Vibrational levels v = 0 to 6 of ²⁷Al¹⁴N

The ³Π state of ²⁷Al¹⁴N, not rotating and with electron spin ignored, is modelled in cm⁻¹ on the whole line by

H = −5.925 d²/dx² + V, V = 23290y² − 500y³ + 1100y⁴ + 1300y⁵ + 600y⁶, y = 1 − e⁻ˣ < 1.

Here x = 1.8(r − 1.792) for a bond length r in Å, and the reduced mass 9.2187 u gives the kinetic coefficient K = 5.925. V was fitted to B3LYP/def2-TZVPP energies from 1.56 to 2.23 Å (rms error 0.8 cm⁻¹ about its unrounded minimum) and made to keep a single well outside that range; the rounded numbers define H.

Enclose the eigenvalues E₀ < … < E₆. Could a single Morse curve have these 7 levels? All claims are about this model, not about experiment.

Bounds, including derived ones and any figure marked "at least", are rounded outwards (lower ones down, upper ones up). Unless stated otherwise, widths and differences come from the printed numbers.

A lower bound on E₆ from a trial function needs one on E₇ first. The Morse curve M = 23600(y − 0.0009)² − 22 lies under V, since V − M ≈ 21.98 + 42.48y − 310y² − 500y³ + 1100y⁴ + 1300y⁵ + 600y⁶ is never negative for y ≤ 1 (Sturm's theorem). Its levels, 747.2039(v + ½) − 5.925(v + ½)² − 22, are lower bounds by the min–max principle: E₀ ≥ 350.1, E₁ ≥ 1085.4, E₂ ≥ 1808.9, E₃ ≥ 2520.6, E₄ ≥ 3220.4, E₅ ≥ 3908.3, E₆ ≥ 4584.4 and E₇ ≥ 5248.7.

As trial functions take φ_v = exp(−(62.45 − v)x − 63e⁻ˣ) L_v^(124.9 − 2v)(126e⁻ˣ), with L a Laguerre polynomial. They are the eigenfunctions of a Morse curve close to 23516(y − 0.000794)², and their mean energies ε and variances σ² are rational. Kato's inequalities, ε − σ²/(β − ε) ≤ E_v ≤ ε + σ²/(ε − α) for E_(v−1) ≤ α < ε < β ≤ E_(v+1), pass each level's best bound so far to its neighbour. Going down, the first step is 4593.0445 − 43.48/(5248.7 − 4593.0445) for E₆. Going up from E₀ ≤ 370.179, the first step is 1101.7763 + 16.61/731.5973 for E₁.

v | ε | σ² | lower | upper
0 | 370.1788 | 9.375 | 370.165 | 370.179
1 | 1101.7763 | 16.61 | 1101.753 | 1101.799
2 | 1822.1363 | 20.38 | 1822.107 | 1822.165
3 | 2531.3550 | 23.16 | 2531.321 | 2531.388
4 | 3229.5230 | 25.69 | 3229.485 | 3229.560
5 | 3916.7260 | 30.30 | 3916.681 | 3916.771
6 | 4593.0445 | 43.48 | 4592.978 | 4593.109

Lehmann's method uses all functions at once: if (H − λ)(H − 5248.7) is negative on a j-dimensional space, at least j levels lie between λ and 5248.7, and as at most 7 lie below that, E_(7−j) > λ. Take exp(−(56.45 + k)x − 63e⁻ˣ) for k = 0, …, N − 1, which span φ₀ to φ₆ at N = 7. With Ritz values from above, the widths for some of the levels, in parts per million of the fundamental (731.6 cm⁻¹), are as follows. The first row is the table above, and the others are taken before rounding. Only the first row's time includes optimizing the exponents.

functions | E₀ | E₁ | E₃ | E₄ | E₅ | E₆ | time
one each | 19 | 63 | 92 | 100 | 120 | 180 | 700 ms
N = 7 | <0.001 | 0.028 | 3.4 | 8.7 | 21 | 79 | 8 ms
N = 11 | <0.001 | <0.001 | <0.001 | <0.001 | 0.0020 | 15 | 8 ms
N = 15 | <0.001 | <0.001 | <0.001 | <0.001 | <0.001 | <0.001 | 10 ms

For v = 4, ε is provably below E_v (by 0.00011), so the mean alone would have been a false upper bound. The best of these enclosures for ²⁷Al¹⁴N, rounded outwards, are:

v | E_v | E_v − 2E_(v−1) + E_(v−2)
0 | [370.16964, 370.16965] | –
1 | [1101.77218, 1101.77219] | –
2 | [1822.13433, 1822.13434] | [−11.24041, −11.24037]
3 | [2531.35441, 2531.35442] | [−11.14209, −11.14205]
4 | [3229.52311, 3229.52312] | [−11.05140, −11.05136]
5 | [3916.72377, 3916.72378] | [−10.96806, −10.96802]
6 | [4593.03278, 4593.03279] | [−10.89167, −10.89163]

A Morse spectrum has equal second differences, so these levels are not one. Extrapolating it from the lowest three gives 15E₂ − 24E₁ + 10E₀ for v = 6. That lies in [4591.17879, 4591.17928], and is too low by at least 1.8 cm⁻¹.

Gaps and ratios use the printed bounds unless stated. Intermediate decimals and uncertified values are each rounded from full precision.